Kerr modes with pair hopping on an infinite chain of period two

The a are boson annihilation operators, with no limit on the numbers n = a†a. H is the sum of h over all shifts of the site numbers by multiples of 2. Enclose the ground-state energy per cell, e₀, for
  (a) h = 2a₁†a₁ − 8a₂†a₂ + 3a₁†²a₁² + 3a₂†²a₂² − (8a₁ + 8a₂ + a₂†²a₁² + a₃†²a₂² + h.c.)
  (b) h = −2a₁†a₁ − 4a₂†a₂ + 3a₁†²a₁² + 3a₂†²a₂² − (8a₁ + 3a₂ + a₂†²a₁² + a₃†²a₂² + h.c.)
  (c) h = −2a₁†a₁ − 4a₂†a₂ + 5a₁†²a₁² + 3a₂†²a₂² − (12a₁ + a₂†²a₁² + a₃†²a₂² + h.c.)
  (d) h = −4a₁†a₁ − 8a₂†a₂ + 6a₁†²a₁² + 5a₂†²a₂² − (8a₂ + 2a₂†²a₁² + 2a₃†²a₂² + h.c.)

(a) With |A|² = A†A, put each term that changes the n's into a square:
  (1/12)|4a₁² − 3a₂²|² = (4/3)a₁†²a₁² + (3/4)a₂†²a₂² − (a₂†²a₁² + h.c.)
  (1/12)|3a₂² − 4a₃²|² = (3/4)a₂†²a₂² + (4/3)a₃†²a₃² − (a₃†²a₂² + h.c.)
  4|−2 + a₁|² = 16 + 4a₁†a₁ − (8a₁ + h.c.)
  4|−2 + a₂|² = 16 + 4a₂†a₂ − (8a₂ + h.c.)
Since a†²a² = n(n − 1), what is left, up to shifts, is −32 and a function of each whole number n:
  (1/3)n₁(n₁ − 1) − 2n₁ ≥ −4, at n₁ = 3
  (3/2)n₂(n₂ − 1) − 12n₂ ≥ −30, at n₂ = 4
The squares are nonnegative, so adding all this gives e₀ ≥ −66.

For an upper bound, take coherent states with α = (1.8, 2) in every cell, which replace each a and a† by its α. Then ⟨h⟩ = 2·3.24 − 8·4 + 3·10.4976 + 3·16 − 16·1.8 − 16·2 − 2·12.96 − 2·12.96 = −58.6672.

Hence −66 ≤ e₀ ≤ −58.6672, a gap of 12% of the trial energy's depth below the vacuum (at 0).

(b) Take
  |a₁² − a₂²|² = a₁†²a₁² + a₂†²a₂² − (a₂†²a₁² + h.c.)
  |a₂² − a₃²|² = a₂†²a₂² + a₃†²a₃² − (a₃†²a₂² + h.c.)
  4|−2 + a₁|² = 16 + 4a₁†a₁ − (8a₁ + h.c.)
  (1/5)|−5 + 3a₂|² = 5 + (9/5)a₂†a₂ − (3a₂ + h.c.)
What is left, up to shifts, is −21 and
  n₁(n₁ − 1) − 6n₁ ≥ −12, at n₁ = 3
  n₂(n₂ − 1) − (29/5)n₂ ≥ −57/5, at n₂ = 3
So e₀ ≥ −222/5 = −44.4.

For an upper bound, take coherent states with α = (1.8, 1.8) in every cell. Then ⟨h⟩ = −2·3.24 − 4·3.24 + 3·10.4976 + 3·10.4976 − 16·1.8 − 6·1.8 − 2·10.4976 − 2·10.4976 = −38.0448.

Hence −44.4 ≤ e₀ ≤ −38.0448, a gap of 17% of the trial energy's depth below the vacuum (at 0).

(c) Take
  |a₁² − a₂²|² = a₁†²a₁² + a₂†²a₂² − (a₂†²a₁² + h.c.)
  |a₂² − a₃²|² = a₂†²a₂² + a₃†²a₃² − (a₃†²a₂² + h.c.)
  2|−3 + 2a₁|² = 18 + 8a₁†a₁ − (12a₁ + h.c.)
What is left, up to shifts, is −18 and
  3n₁(n₁ − 1) − 10n₁ ≥ −14, at n₁ = 2
  n₂(n₂ − 1) − 4n₂ ≥ −6, at n₂ = 2
So e₀ ≥ −38.

For an upper bound, take coherent states with α = (1.4, 1.4) in every cell. Then ⟨h⟩ = −2·1.96 − 4·1.96 + 5·3.8416 + 3·3.8416 − 24·1.4 − 2·3.8416 − 2·3.8416 = −29.9936.

Hence −38 ≤ e₀ ≤ −29.9936, a gap of 27% of the trial energy's depth below the vacuum (at 0).

(d) Take
  (1/6)|4a₁² − 3a₂²|² = (8/3)a₁†²a₁² + (3/2)a₂†²a₂² − (2a₂†²a₁² + h.c.)
  (1/6)|3a₂² − 4a₃²|² = (3/2)a₂†²a₂² + (8/3)a₃†²a₃² − (2a₃†²a₂² + h.c.)
  4|−2 + a₂|² = 16 + 4a₂†a₂ − (8a₂ + h.c.)
What is left, up to shifts, is −16 and
  (2/3)n₁(n₁ − 1) − 4n₁ ≥ −8, at n₁ = 3
  2n₂(n₂ − 1) − 12n₂ ≥ −24, at n₂ = 3
So e₀ ≥ −48.

For an upper bound, take coherent states with α = (1.6, 1.8) in every cell. Then ⟨h⟩ = −4·2.56 − 8·3.24 + 6·6.5536 + 5·10.4976 − 16·1.8 − 4·8.2944 − 4·8.2944 = −39.5056.

Hence −48 ≤ e₀ ≤ −39.5056, a gap of 22% of the trial energy's depth below the vacuum (at 0).